Choosing operators to bound an ionization energy: three empty orbitals and two lone pairs of MgGa⁻ at 4.90 Å

MgGa⁻, with its nuclei 4.90 Å apart along z. We keep 4 electrons in 5 localized RHF/def2-TZVP orbitals, and freeze the other 40. Filled in the mean field: 1 = s(Mg), 2 = px(Ga). Empty: 3 = px(Mg), 4 = py(Mg), 5 = pz(Mg).

Let a_p and b_p remove an up and a down electron from orbital p, and E_pq = a_p†a_q + b_p†b_q. Then H = Σ h_pq E_pq + ½ Σ (pq|rs) (E_pq E_rs − δ_qr E_ps) is defined by these rounded integrals, with h_pq = h_qp and (pq|rs) = (qp|rs) = (rs|pq). Any others are set to zero. That can drop small repulsion integrals. With that and the rounding, this H is only a model of the active space. Energies are in millihartree.
h11 = −632, h22 = −428, h33 = −477, h44 = −485, h55 = −497, h15 = −35, h23 = −18
(11|11) = 274, (11|22) = 111, (11|33) = 241, (11|44) = 253, (11|55) = 253, (22|22) = 239, (22|33) = 125, (22|44) = 109, (22|55) = 121, (33|33) = 235, (33|44) = 218, (33|55) = 220, (44|44) = 256, (44|55) = 229, (55|55) = 260
(12|12) = 3, (13|13) = 52, (14|14) = 56, (15|15) = 55, (23|23) = 21, (25|25) = 2, (34|34) = 13, (35|35) = 14, (45|45) = 15
(11|15) = −4, (11|23) = 34, (22|15) = 20, (22|23) = −38, (33|15) = 5, (33|23) = 29, (44|15) = 4, (44|23) = 29, (55|15) = 10, (55|23) = 27
(12|13) = 12, (12|25) = 2, (12|35) = 2, (13|25) = 4, (13|35) = 3, (14|45) = 4, (24|34) = 3, (25|35) = 4

Let E₁ be the lowest energy of this finite-basis H for 4 electrons with total spin 0 (sector 1), and E₂ that for 3 electrons with total spin 1/2 (sector 2), in the same orbitals. To bound E₂ − E₁ we need both energies from both sides. ⟨H⟩ is linear in the moments γ_pq = ⟨E_pq⟩ and Γ(pq|rs) = ⟨E_pq E_rs⟩ − δ_qr γ_ps, the spin-free one- and two-electron reduced density matrices (RDMs). As H is real, we can take the state to be real, with γ_pq = γ_qp and Γ(pq|rs) = Γ(rs|pq) = Γ(qp|sr). Minimizing ⟨H⟩ over all values of the moments that meet a chosen set of necessary conditions is a semidefinite program, and gives a lower bound (the variational 2-RDM method, or bootstrap).

Our operators are the excitations E_pq, the triplet excitations M_pq = √6 b_p†a_q, the singlet pairs S_pq = b_q a_p + b_p a_q, the triplet pairs T_pq = √6 a_q a_p, the hole pairs S† and T†, and c_p = √2 a_p and c†. The square roots only clear fractions. Averaging a state over all directions of its spin leaves γ and Γ unchanged, so we always do so, for trial states too. Then γ and Γ determine the averages of our operators' products. Normal ordering gives
⟨E_pq†E_rs⟩ = δ_pr γ_qs + Γ(qp|rs)
⟨M_pq†M_rs⟩ = 3δ_pr γ_qs − Γ(qp|rs) − 2Γ(qs|rp)
⟨S_pq†S_rs⟩ = Γ(pr|qs) + Γ(ps|qr)

The N-representability conditions that we impose are:
- Sum rules, two for the number of electrons and one for the total spin: in sector 1, Σ γ_pp = 4, Σ_r Γ(pq|rr) = 3γ_pq and Σ_r Γ(pr|rq) = 0, and in sector 2, Σ γ_pp = 3, Σ_r Γ(pq|rr) = 2γ_pq and Σ Γ(pq|qp) = 0.
- Box bounds: 0 ≤ γ_pp ≤ 2, 0 ≤ Γ(pp|qq) ≤ 4, and any other γ is within ±1 and Γ within ±2.
- ⟨A†A⟩ ≥ 0 for each single operator A above.
- The square O†O has ⟨O†O⟩ ≥ 0 for every real combination O of the operators in a chosen basis, so that their moment matrix ⟨A†B⟩ is positive semidefinite. It has a block for each type of operator, and the constant 1 counts as type E. Complete blocks give the P (S, T), Q (S†, T†) and G (E, M) conditions.

This H is small enough to diagonalize, so we do that first. To make a trial state for each sector, we take the main kets of its exact lowest state, and optimize and round their amplitudes. Each trial state, which we don't normalize, gives an upper bound. In its kets, pq creates the singlet pair a_p†b_q† + a_q†b_p†, pp creates a_p†b_p†, and a lone p creates a_p†.
ψ₁ = 50|11 22⟩ − 9|22 44⟩ − 8|22 55⟩ − 7|22 33⟩ − 4|11 33⟩ + 2|11 23⟩ − |13 25⟩ − |23 55⟩ + |33 55⟩
Its energy is U₁ ≈ −1196.643, and its correlation energy, counted from its first ket, is 28. The orbitals hold 1.85, 1.98, 0.05, 0.06 and 0.05 electrons, each rounded separately.

ψ₂ = 50|11 2⟩ − 11|11 3⟩ − 9|44 2⟩ − 8|33 2⟩ − 8|55 2⟩ + 5|15 2⟩ + 2|22 3⟩ + 2|44 3⟩ + 2|55 3⟩ − |15 3⟩
Its energy is U₂ ≈ −1238.487, and its correlation energy, counted from the determinant of its most occupied natural orbitals, is 28. The orbitals hold 1.83, 0.96, 0.09, 0.06 and 0.06 electrons. We also solve each sector with complete blocks beforehand, and use those bounds and the exact energies to decide when to stop.

Each sector's gap is its U minus its lower bound, a gain is a rise of that bound, and the window on E₂ − E₁ is the sum of the two gaps. We use one basis for both sectors. We start with the operators that act only within orbitals {1, 4}, {2, 3} or {5}:
Complete blocks: c, c†
Block E: 1, E11, E14, E22, E23, E32, E33, E41, E44, E55
Block M: M11, M14, M22, M23, M32, M33, M41, M44, M55
Block S: S11, S14, S22, S23, S33, S44, S55
Block S†: S11†, S14†, S22†, S23†, S33†, S44†, S55†
Block T: T14, T23
Block T†: T14†, T23†
The bounds are then −1433.8 and −1498.2.

At each step we look for single operators or groups of up to three that would rule out either sector's minimizer, and shortlist them by cheap estimates that use the trial states. We try each candidate by solving both sectors again, and keep the one that narrows the window most per operator. Those that we show or work through are picked afterwards: the winner, the best for each sector alone, and a sample that favours the better ones. We give each with the lowest eigenvalue that its block would have at each sector's minimizer. It can gain only where that is negative. Choices are made before rounding, and ties or very near ties are broken arbitrarily. Gains, losses and computed bounds follow from the rounded gaps, so a very small gain or loss shows as zero. Moments, matrix entries, weights and other diagnostics are each rounded from unrounded values, so they can disagree in the last digits, or show as zero when small. Numbers are computed in floating point unless they are called proved. Proved bounds are rounded outwards, and their differences come from the printed numbers. By the minimizer we mean the optimal moments, taken near their analytic centre if they aren't unique.

The dual solution is a certificate: it writes ⟨H⟩ as the bound plus nonnegative terms, such as weighted squares. A term's slack is its value in ψ, so the slacks add up to the gap and show where the bound, or ψ, falls short. In a tight certificate, an operator's square can therefore have a large weight only if the operator nearly annihilates ψ. A certificate's split into squares isn't unique, so squares that we quote in different places can come from different splits.

Step 1. The gaps are 237.2 and 259.7. We try 20 candidates, and show 7.
Sector 1. Slack in each block or other part of the certificate, leaving out any that rounds to zero: box bounds 214, E 1, S 1, S† 4, c 10, c† 7.
Sector 1. Terms with most slack, taking at most one from each block: 29(2 + Γ(15|22)) has 57; 25(2 − Γ(11|15)) has 51; 8.0(2 + Γ(13|52)) has 16.
Sector 1. The off-diagonal moments that lower the minimizer's energy most, relative to ψ₁, are Γ(15|22) = −2 (0.00 in ψ₁; coefficient 40 in ⟨H⟩, counting every term with this moment), γ15 = 0.67 (0.00 in ψ₁; coefficient −70 in ⟨H⟩), Γ(15|55) = −2 (0.00 in ψ₁; coefficient 20 in ⟨H⟩) and Γ(13|52) = −2 (0.01 in ψ₁; coefficient 8 in ⟨H⟩).
Sector 2. Terms with most slack: 30(2 + Γ(15|22)) has 64; 18(2 − Γ(11|15)) has 33.
Sector 2. Off the diagonal, the energy is lowered most by Γ(15|22) = −2 (0.15 in ψ₂; coefficient 40 in ⟨H⟩), Γ(15|55) = −2 (−0.03 in ψ₂; coefficient 20 in ⟨H⟩), γ15 = 0.56 (0.15 in ψ₂; coefficient −70 in ⟨H⟩) and Γ(13|25) = −2 (0.01 in ψ₂; coefficient 8 in ⟨H⟩).
The minimizer in sector 1 has Γ(13|52) = −2 (0.01 in ψ₁; coefficient 8 in ⟨H⟩), Γ(12|53) = −2 (−0.01 in ψ₁; coefficient 4 in ⟨H⟩), Γ(11|55) = 0.06, Γ(15|51) = −0.06, Γ(22|33) = 0.05 and Γ(23|32) = 0.02. For O = S15 + S23,
⟨O†O⟩ = [Γ(11|55) + Γ(15|51)] + [Γ(22|33) + Γ(23|32)] + 2[Γ(12|53) + Γ(13|52)] = 0.00 + 0.07 − 8.00 = −7.93, against 0.06 in ψ₁.
add | eigenvalue in sector 1 | in sector 2 | gain in sector 1 | in sector 2
E15 | −4.7 | −4.2 | 137.8 | 131.9
M12, M13, M25 | −8.2 | −8.2 | 19.3 | 19.4
M12, M35 | −5.6 | −5.6 | 22.4 | 22.3
M51 | −9.3 | −11 | 64.5 | 93.3
S15 | −8.9 | −9.2 | 99.2 | 105.8
S15† | −8.9 | −8.4 | 87.2 | 96.2
T12†, T25† | −5.8 | −0.43 | 30.9 | 2.9
We keep E15, which moves an electron from pz(Mg) to s(Mg). Since E15 takes an electron from the nearly empty pz(Mg), it nearly annihilates ψ₁, and its square averages to only 0.050 there. The new certificate in sector 1 has E15 in the square of E15 − E11 − 0.59 E44 + 1.92 + …, with weight 27.

Step 2. The gaps are 99.4 and 127.8. We try 18 candidates, and show 5.
Sector 1. Off the diagonal, the energy is lowered most by Γ(13|52) = −2 (0.01 in ψ₁; coefficient 8 in ⟨H⟩), Γ(14|45) = −2 (0.00 in ψ₁; coefficient 8 in ⟨H⟩), Γ(14|54) = −2 (0.00 in ψ₁; coefficient 8 in ⟨H⟩) and Γ(13|25) = −2 (−0.07 in ψ₁; coefficient 8 in ⟨H⟩).
The minimizer in sector 2 has Γ(12|52) = −2 (0.00 in ψ₂; coefficient 4 in ⟨H⟩), Γ(11|55) = 0, Γ(15|51) = 0 and Γ(22|22) = 0.00. For O = S15 + S22,
⟨O†O⟩ = [Γ(11|55) + Γ(15|51)] + 2Γ(22|22) + 4Γ(12|52) = 0.00 + 0.00 − 8.00 = −8.00, against 0.04 in ψ₂.
add | eigenvalue 1 | eigenvalue 2 | gain 1 | gain 2
M51 | −5.0 | −6.4 | 19.7 | 58.2
S15 | −7.6 | −7.9 | 52.4 | 55.6
S45 | −2.1 | −2.0 | 4.3 | 15.9
S45† | −1.3 | −1.5 | 3.1 | 13.9
T45 | −1.9 | −2.0 | 3.9 | 15.9
We keep S15, which takes a singlet pair from s(Mg) and pz(Mg). To see why S15 and S11 go together, note that S15|15 2⟩ = S11|11 2⟩. These kets have amplitudes 5 and 50 in ψ₂, so they cancel in S15 − 0.1 S11. Its square averages to 0.00001 in ψ₂, against 0.036 for S15 alone. The new certificate in sector 2 has S15 in the square of S15 − 0.1 S11 − 0.08 S55 + 0.03 S23 + …, with weight 63, and its cross terms with S15 supply all of the coefficient 4 of Γ(12|53) in ⟨H⟩.

Step 3. The gaps are 47.0 and 72.2. We try 20 candidates, and show 6.
Sector 2. Slack by part: box bounds 68, E 2, M 1, S† 1.
Sector 2. Terms with most slack: 8.0(2 + Γ(13|25)) has 16; 8.0(2 + Γ(14|45)) has 16; 6.0(2 + Γ(13|35)) has 12.
Sector 2. Off the diagonal, the energy is lowered most by Γ(13|25) = −2 (0.01 in ψ₂; coefficient 8 in ⟨H⟩), Γ(14|45) = −2 (0.00 in ψ₂; coefficient 8 in ⟨H⟩) and Γ(13|52) = −2 (−0.01 in ψ₂; coefficient 8 in ⟨H⟩).
The minimizer in sector 2 has Γ(14|45) = −2 (0.00 in ψ₂; coefficient 8 in ⟨H⟩), Γ(11|44) = 0.00, Γ(14|41) = 0.00, Γ(15|44) = 0.06, Γ(44|55) = 0.00 and Γ(45|54) = 0.00. For O = S14 + S45,
⟨O†O⟩ = [Γ(11|44) + Γ(14|41)] + [Γ(44|55) + Γ(45|54)] + 2[Γ(14|45) + Γ(15|44)] = 0.00 + 0.00 − 3.88 = −3.88, against 0 in ψ₂.
add | eigenvalue 1 | eigenvalue 2 | gain 1 | gain 2
E25, E31 | −1.3 | −1.3 | 11.9 | 12.2
E45 | −1.3 | −1.1 | 4.2 | 15.0
M15 | −7.2 | −8.6 | 26.1 | 60.1
M54 | −1.9 | −1.8 | 4.0 | 14.5
S12, S13, S35 | −1.3 | −2.8 | 11.8 | 28.3
S45 | −2.1 | −1.9 | 4.4 | 15.5
We keep M15, which moves an electron from pz(Mg) to s(Mg) and flips its spin. Since M15 takes an electron from the nearly empty pz(Mg), it nearly annihilates ψ₂, and its square averages to only 0.14 there. The new certificate in sector 2 has M15 in the square of M55 − 0.94 M15 + 0.36 M11 + 0.19 M44 + …, with weight 11, and its cross terms with M15 supply all of the coefficient 8 of Γ(14|45) in ⟨H⟩.

Step 4. The gaps are 20.88 and 12.09. We try 17 candidates, and show 5.
Sector 2. Slack by part: box bounds 8.0, single operators 0.1, E 0.8, M 1.8, S 0.6, S† 0.8.
Sector 2. Terms with most slack: 4.0(2 + Γ(13|52)) has 8.0.
The minimizer in sector 1 has Γ(14|14) = −0.38 (−0.33 in ψ₁; coefficient 56 in ⟨H⟩). For A = E14, B = E41 and C = E45,
⟨A†A⟩ = γ44 + Γ(14|41) = 0.08301
⟨A†B⟩ = Γ(14|14) = −0.38314, ⟨B†B⟩ = γ11 + Γ(14|41) = 1.7683
⟨A†C⟩ = Γ(14|54) = −0.0202, ⟨B†C⟩ = γ15 + Γ(14|45) = 0.070, ⟨C†C⟩ = γ55 + Γ(45|54) = 0.16
So O = A + 0.215B + 0.03C has ⟨O†O⟩ = −0.00017, against 0.0032 in ψ₁.
add | eigenvalue 1 | eigenvalue 2 | gain 1 | gain 2
E13, E25 | −1.9 | −2.0 | 7.69 | 7.83
E45 | −0.00015 | −0.000016 | 0.00 | 0.00
E54 | −0.018 | −0.017 | 0.10 | 0.26
S45 | −0.0037 | −0.031 | 0.02 | 0.33
T15 | −3.9 | −3.9 | 7.90 | 7.84
We keep T15, which takes a triplet pair from s(Mg) and pz(Mg).

Step 5. The gaps are 12.98 and 4.25. We try 15 candidates, and show 6.
Sector 1. Slack by part: E 2.7, M 4.9, S 1.2, S† 4.0, T 0.2.
Sector 2. Slack by part: single operators 0.13, E 0.89, M 1.75, S 0.57, S† 0.84, T 0.07.
The minimizer in sector 1 has Γ(13|25) = −1.01 (−0.07 in ψ₁; coefficient 8 in ⟨H⟩), γ11 = 1.77, γ33 = 0.13, Γ(11|55) = 0.05, Γ(15|23) = 0.27, Γ(15|51) = −0.03, Γ(22|33) = 0.06 and Γ(23|32) = 0.04. For O = M23 − 0.3 M51,
⟨O†O⟩ = [3γ33 − 2Γ(22|33) − Γ(23|32)] + 0.09[3γ11 − 2Γ(11|55) − Γ(15|51)] + 0.6[2Γ(13|25) + Γ(15|23)] = 0.23 + 0.47 − 1.05 = −0.35, against 0.47 in ψ₁.
add | eigenvalue 1 | eigenvalue 2 | gain 1 | gain 2
E13, E31, E52 | −0.48 | −0.031 | 4.51 | 0.11
E45 | −0.00027 | −0.000012 | 0.00 | 0.00
E51 | −0.11 | −0.090 | 2.20 | 1.38
M51 | −0.63 | −0.22 | 2.92 | 2.38
S12, S25, S35 | −0.29 | −0.13 | 1.79 | 1.30
S13, S35 | −0.015 | −0.065 | 0.04 | 0.81
We keep M51, which moves an electron from s(Mg) to pz(Mg) and flips its spin. The new certificate in sector 1 has M51 in the square of M23 − 0.87 M11 + 0.35 M15 − 0.26 M51 + …, with weight 5.9, and its cross terms with M51 supply 6.3 of the coefficient 8 of Γ(13|25) in ⟨H⟩.

Step 6. The gaps are 10.06 and 1.872. We try 15 candidates, and show 7.
The minimizer in sector 2 has Γ(15|23) = −0.23 (−0.03 in ψ₂; coefficient 0 in ⟨H⟩), Γ(15|32) = −0.056 (−0.032 in ψ₂; coefficient 0 in ⟨H⟩), γ11 = 1.81, γ33 = 0.109, γ55 = 0.077, Γ(15|15) = −0.314, Γ(15|51) = 0.016 and Γ(23|32) = 0.001. For O = E15 + 0.8 E23 + 0.3 E51,
⟨O†O⟩ = [γ55 + Γ(15|51)] + 0.64[γ33 + Γ(23|32)] + 0.09[γ11 + Γ(15|51)] + 1.6Γ(15|32) + 0.6Γ(15|15) + 0.48Γ(15|23) = 0.093 + 0.070 + 0.164 − 0.090 − 0.188 − 0.110 = −0.061, against 0.052 in ψ₂.
add | eigenvalue 1 | eigenvalue 2 | gain 1 | gain 2
E13, E31, E52 | −0.22 | −0.015 | 2.31 | 0.033
E51 | −0.11 | −0.077 | 1.99 | 0.687
M54 | 0 | −0.0029 | 0.00 | 0.004
S12, S35 | −0.020 | −0.044 | 0.03 | 0.312
S45 | −0.012 | −0.0037 | 0.09 | 0.010
S15† | −0.14 | −0.0033 | 0.23 | 0.041
T13, T35 | −0.12 | −0.019 | 0.65 | 0.035
We keep E51, which moves an electron from s(Mg) to pz(Mg). Note that E15|22 55⟩ = E51|11 22⟩. These kets have amplitudes −8 and 50 in ψ₁, so they cancel in E15 + 0.16 E51. Its square averages to 0.0015 in ψ₁, against 0.050 for E15 alone. The new certificate in sector 1 has E51 in the square of E11 + 0.85 E44 − 0.78 E15 − 0.18 E51 − 2.06 + …, with weight 25.

Step 7. The gaps are 8.07 and 1.185. We try 13 candidates, and show 7.
Sector 2. Slack by part: E 0.16, M 0.45, S 0.05, S† 0.52, T 0.01.
The minimizer in sector 2 has γ44 = 0.0561 (0.0587 in ψ₂) and Γ(14|41) = −0.0015 (0.0000 in ψ₂; coefficient 56 in ⟨H⟩). For A = E14, B = E41 and C = E45,
⟨A†A⟩ = γ44 + Γ(14|41) = 0.05459
⟨A†B⟩ = Γ(14|14) = −0.3148, ⟨B†B⟩ = γ11 + Γ(14|41) = 1.815
⟨A†C⟩ = Γ(14|54) = −0.0309, ⟨B†C⟩ = γ15 + Γ(14|45) = 0.147, ⟨C†C⟩ = γ55 + Γ(45|54) = 0.066
So O = A + 0.17B + 0.1C has ⟨O†O⟩ = −0.00051, against 0.000003 in ψ₂.
add | eigenvalue 1 | eigenvalue 2 | gain 1 | gain 2
E12, E13, E31 | 0 | −0.018 | 0.00 | 0.175
E13, E25, E31 | −0.16 | −0.023 | 1.35 | 0.029
E13, E31, E52 | −0.18 | −0.014 | 1.76 | 0.016
E45 | −0.000008 | −0.00052 | 0.00 | 0.016
M21, M35, M53 | −0.20 | 0 | 0.39 | 0.000
M54 | 0 | −0.00035 | 0.00 | 0.000
S15† | −0.14 | −0.0037 | 0.23 | 0.047
We keep E13, E31 and E52.

Step 8. The gaps are 6.31 and 1.169. We try 18 candidates, and show 7.
The minimizer in sector 1 has Γ(13|25) = −0.35 (−0.07 in ψ₁; coefficient 8 in ⟨H⟩), Γ(13|52) = −0.033 (0.01 in ψ₁; coefficient 8 in ⟨H⟩), γ11 = 1.82, γ33 = 0.120, γ55 = 0.101, Γ(13|13) = −0.31, Γ(13|31) = 0.000 and Γ(25|52) = 0.010. For O = E25 + 0.9 E13 + 0.3 E31,
⟨O†O⟩ = [γ55 + Γ(25|52)] + 0.81[γ33 + Γ(13|31)] + 0.09[γ11 + Γ(13|31)] + 1.8Γ(13|52) + 0.6Γ(13|25) + 0.54Γ(13|13) = 0.111 + 0.097 + 0.164 − 0.059 − 0.210 − 0.167 = −0.064, against 0.038 in ψ₁.
add | eigenvalue 1 | eigenvalue 2 | gain 1 | gain 2
E12 | −0.0012 | −0.029 | 0.01 | 0.229
E25 | −0.072 | −0.014 | 0.61 | 0.019
E35 | −0.00011 | 0 | 0.00 | 0.000
E53 | −0.0076 | −0.000001 | 0.07 | 0.000
E54 | −0.00011 | −0.0016 | 0.00 | 0.033
S45 | −0.00012 | −0.0026 | 0.00 | 0.019
S15† | −0.12 | −0.0042 | 0.20 | 0.050
We keep E25, which moves an electron from pz(Mg) to px(Ga).

Step 9. The gaps are 5.70 and 1.150. We try 18 candidates, and show 6.
Sector 2. Terms with most slack: the square of S11† + 0.15 S44† + 0.15 S55† + 0.15 S33† + … with weight 14 has 0.50; the square of M15 − 0.18 M51 − 0.18 M33 − 0.13 M44 + … with weight 27 has 0.37; the square of E15 − 0.45 E11 − 0.32 E44 + 0.74 + … with weight 19 has 0.11.
The minimizer in sector 2 has Γ(12|31) = 0.155 (0.19 in ψ₂; coefficient 24 in ⟨H⟩), γ11 = 1.82, γ22 = 0.953, γ23 = −0.205, γ33 = 0.102, Γ(12|13) = −0.05, Γ(12|21) = −0.875, Γ(13|13) = −0.295 and Γ(13|31) = −0.046. For O = E13 + 0.6 E12 + 0.2 E31,
⟨O†O⟩ = [γ33 + Γ(13|31)] + 0.36[γ22 + Γ(12|21)] + 0.04[γ11 + Γ(13|31)] + 1.2[γ23 + Γ(12|31)] + 0.4Γ(13|13) + 0.24Γ(12|13) = 0.056 + 0.028 + 0.071 − 0.060 − 0.118 − 0.012 = −0.035, against 0.015 in ψ₂.
add | eigenvalue 1 | eigenvalue 2 | gain 1 | gain 2
E12 | −0.016 | −0.038 | 0.05 | 0.248
E21, E35 | −0.069 | −0.00026 | 0.36 | 0.001
E35 | −0.0023 | −0.000013 | 0.02 | 0.000
E54 | −0.00013 | −0.0018 | 0.01 | 0.040
S13, S25 | −0.073 | 0 | 0.57 | 0.000
S45 | −0.0033 | −0.0035 | 0.01 | 0.029
We keep E12, which moves an electron from px(Ga) to s(Mg).

Step 10. The gaps are 5.65 and 0.902. We try 17 candidates, and show 7.
The minimizer in sector 2 has γ44 = 0.054 (0.059 in ψ₂). For A = E14, B = E41 and C = E45,
⟨A†A⟩ = γ44 + Γ(14|41) = 0.05296
⟨A†B⟩ = Γ(14|14) = −0.3113, ⟨B†B⟩ = γ11 + Γ(14|41) = 1.830
⟨A†C⟩ = Γ(14|54) = −0.0301, ⟨B†C⟩ = γ15 + Γ(14|45) = 0.146, ⟨C†C⟩ = γ55 + Γ(45|54) = 0.066
So O = A + 0.16B + 0.1C has ⟨O†O⟩ = −0.00050, against 0.00019 in ψ₂.
add | eigenvalue 1 | eigenvalue 2 | gain 1 | gain 2
E35 | −0.012 | −0.00063 | 0.05 | 0.014
E35, E53 | −0.052 | −0.014 | 0.37 | 0.189
E45 | −0.000025 | −0.00049 | 0.00 | 0.020
E53 | −0.047 | −0.00030 | 0.23 | 0.003
S12, S13, S25 | −0.089 | −0.013 | 0.70 | 0.177
S13, S25 | −0.074 | 0 | 0.52 | 0.000
T12, T13 | −0.042 | −0.0092 | 0.12 | 0.076
We keep S12, S13 and S25.

With 14 operators added, the gaps are 4.95 and 0.725. We stop here, because little is left to gain in this way. Complete blocks would leave 4.27 and 0.372. This is what each of the earlier choices is now worth:
operators | loss in sector 1 if removed | in sector 2
E15 | 16.77 | 6.41
S15 | 28.2 | 27.77
M15 | 0.60 | 1.325
T15 | 0.05 | 0.007
M51 | 0.49 | 0.350
E51 | 1.66 | 0.607
E13, E31, E52 | 1.98 | 0.335
E25 | 0.24 | 0.037
E12 | 0.01 | 0.323

The sum-of-squares certificate for the conditions that we chose, rounded to rational numbers and verified in exact arithmetic, proves E₁ ≥ −1201.60. These are some of its main squares:
weight | operator | slack
58 | S11† + 0.18 S44† + 0.17 S55† + 0.17 S33† + … | 2.3
56 | S22† − 0.58 S23† + 0.07 S33† + … | 0.1
25 | E11 + 0.85 E44 − 0.72 E15 − 2.04 + … | 1.0
10 | S44 + 0.27 S11 + 0.2 S55 + 0.13 S33 + … | 0.1
Note that S11†|22 44⟩ = S44†|11 22⟩. These kets have amplitudes −9 and 50 in ψ₁, so they cancel in S11† + 0.18 S44†. Its square averages to 0.18 in ψ₁, against 0.29 for S11† alone.

The sum-of-squares certificate for the conditions that we chose, rounded to rational numbers and verified in exact arithmetic, proves E₂ ≥ −1239.212. These are some of its main squares:
weight | operator | slack
57 | E11 + 0.94 E44 + 0.83 E55 − 1.86 + … | 0.10
56 | S44 + 0.19 S11 + 0.06 S55 + 0.06 S33 + … | 0.01
50 | S33 + 0.47 S23 + 0.19 S11 + 0.13 S22 + … | 0.02
28 | M33 + 0.28 M23 + 0.23 M32 − 0.14 M55 + … | 0.01
Note that S44|44 2⟩ = S11|11 2⟩. These kets have amplitudes −9 and 50 in ψ₂, so they cancel in S44 + 0.18 S11. Its square averages to less than 0.0001 in ψ₂, against 0.12 for S44 alone.

With the trial states, we have proved −1201.60 ≤ E₁ ≤ −1196.64 and −1239.22 ≤ E₂ ≤ −1238.48, and so −42.58 ≤ E₂ − E₁ ≤ −36.88. In particular, sector 2 is the lower. This holds for this rounded H, and is not a bound for the real molecule. Our earlier diagonalization gave E₂ − E₁ ≈ −41.51.